Model of an ion on its second red and first blue sidebands with a Kerr term: which of two sectors lies lower

A doublet (σz = ±1, σ₊ = σ₋† = |↑⟩⟨↓|) couples to an untruncated oscillator a. In units of a's quantum,
H = a†a + 0.1σz + 0.5a†²a² + 0.2(a²σ₊ + a†²σ₋) + 0.6(a†σ₊ + aσ₋).
E₁ is the lowest energy among the states that H connects to |0,↑⟩ (no quanta), and E₂ the same for |1,↓⟩. Enclose E₂ − E₁.

Bounds are rounded outwards (lower ones down, upper ones up), and pivots are rounded down. Gaps come from the printed numbers.

First sector. aσ₋ annihilates |0,↑⟩, and a†²σ₋ and a†σ₊ alternately generate |0,↑⟩, |2,↓⟩, |3,↑⟩, |5,↓⟩, |6,↑⟩, …. In this chain d(n) = ⟨n|H|n⟩ and β(n) = ⟨n−1|H|n⟩², counting sites from 0.
|3j,↑⟩: d(2j) = 3j + 0.1 + 0.5(3j)(3j−1) = 4.5j² + 1.5j + 0.1, β(2j) = 0.36(3j).
|3j+2,↓⟩: d(2j+1) = (3j+2) − 0.1 + 0.5(3j+2)(3j+1) = 4.5j² + 7.5j + 2.9, β(2j+1) = 0.04(3j+2)(3j+1).
Thus d = 0.1, 2.9, 6.1, 14.9, 21.1, 35.9, 45.1, 65.9, … and β = 0, 0.08, 1.08, 0.8, 2.16, 2.24, 3.24, 4.4, ….

Second sector. a²σ₊ annihilates |1,↓⟩, and a†σ₊ and a†²σ₋ alternately generate |1,↓⟩, |2,↑⟩, |4,↓⟩, |5,↑⟩, |7,↓⟩, ….
|3j+1,↓⟩: d(2j) = (3j+1) − 0.1 + 0.5(3j+1)(3j) = 4.5j² + 4.5j + 0.9, β(2j) = 0.04(3j+1)(3j).
|3j+2,↑⟩: d(2j+1) = (3j+2) + 0.1 + 0.5(3j+2)(3j+1) = 4.5j² + 7.5j + 3.1, β(2j+1) = 0.36(3j+2).
Thus d = 0.9, 3.1, 9.9, 15.1, 27.9, 36.1, 54.9, 66.1, … and β = 0, 0.72, 0.48, 1.8, 1.68, 2.88, 3.6, 3.96, ….

In the first sector, ψ = (50, −5, 1) has Σψ² = 2526 and Σdψ² = 250 + 72.5 + 6.1 = 328.6, and the links subtract 2(250√0.08 + 5√1.08) ≥ 151.8, so ⟨H⟩ ≤ (328.6 − 151.8)/2526 ≤ 0.07. For any weight q > 0, a link can lower the energy by at most qψ(n)² + (β/q)ψ(n−1)², by a completed square. So H ≥ diag R, with R(n) = d(n) − q(n) − β(n+1)/q(n+1) and q(0) = 0. In the second sector, q(2j) = 2(3j+1) and q(2j+1) = 2(3j+2) give, for n ≥ 1,
R(2j) = 4.5j² + 4.5j + 0.9 − 2(3j+1) − 0.18 = 4.5j² − 1.5j − 1.28,
R(2j+1) = 4.5j² + 7.5j + 3.1 − 2(3j+2) − 0.02(3j+3) = 4.5j² + 1.44j − 0.96.
Beyond site 3, R(n) ≥ R(4) = 13.72 ≥ x = 0.604, so there the pivots of H − x, eliminated inwards by p(n) = d(n) − x − β(n+1)/p(n+1), are at least q(n). From q(4) = 14, rounding down:
p(3): 14.496 − 1.68/14 → 14.376
p(2): 9.296 − 1.8/14.376 → 9.17
p(1): 2.496 − 0.48/9.17 → 2.443
p(0): 0.296 − 0.72/2.443 → 0.001
All are positive, so E₂ ≥ 0.604 > 0.07 ≥ E₁.

Conversely, for E₂, ψ = (50, −17, 1) has Σψ² = 2790 and Σdψ² = 2250 + 895.9 + 9.9 = 3155.8, and the links subtract 2(850√0.72 + 17√0.48) ≥ 1466, so ⟨H⟩ ≤ (3155.8 − 1466)/2790 ≤ 0.606. For E₁, q(2j) = 1.6(3j) and q(2j+1) = 1.6(3j+2) give
R(2j) = 4.5j² + 1.5j + 0.1 − 1.6(3j) − 0.025(3j+1) = 4.5j² − 3.375j + 0.075,
R(2j+1) = 4.5j² + 7.5j + 2.9 − 1.6(3j+2) − 0.225 = 4.5j² + 2.7j − 0.525.
Beyond site 3, R(n) ≥ R(4) = 11.325 ≥ x = 0.068, and from q(4) = 9.6:
p(3): 14.832 − 2.16/9.6 → 14.607
p(2): 6.032 − 0.8/14.607 → 5.977
p(1): 2.832 − 1.08/5.977 → 2.651
p(0): 0.032 − 0.08/2.651 → 0.001
Hence 0.534 ≤ E₂ − E₁ ≤ 0.606 − 0.068 = 0.538.

With more digits, and the two gaps' sum relative to the splitting of about 0.535:
last site kept | E₁ | E₂ | both gaps/splitting | decided | time
1 | [0.0692, 0.0718] | [0.6043, 0.6108] | 0.017 | yes | 4 ms
2 | [0.069789, 0.069824] | [0.60517, 0.60529] | 2.9e-4 | yes | 4 ms
3 | [0.06980510, 0.06980539] | [0.60521283, 0.60521347] | 1.7e-6 | yes | 6 ms
So 0.53540744 ≤ E₂ − E₁ ≤ 0.53540837 from the last row, against 0.8 without the coupling. The last row's upper states have ⟨a†a⟩ ≈ 0.0236 and ⟨σz⟩ ≈ 0.977, against ⟨a†a⟩ ≈ 1.11 and ⟨σz⟩ ≈ −0.785 (uncertified).

With the couplings scaled by λ:
λ | E₂ − E₁
0.25 | [0.781, 0.782]
0.5 | [0.727, 0.728]
0.75 | [0.643, 0.644]
1 | [0.535, 0.536]
1.25 | [0.409, 0.410]
1.5 | [0.270, 0.271]
2 | [−0.0259, −0.0258]
Both levels are continuous in λ, so they cross between λ = 1.5 and 2.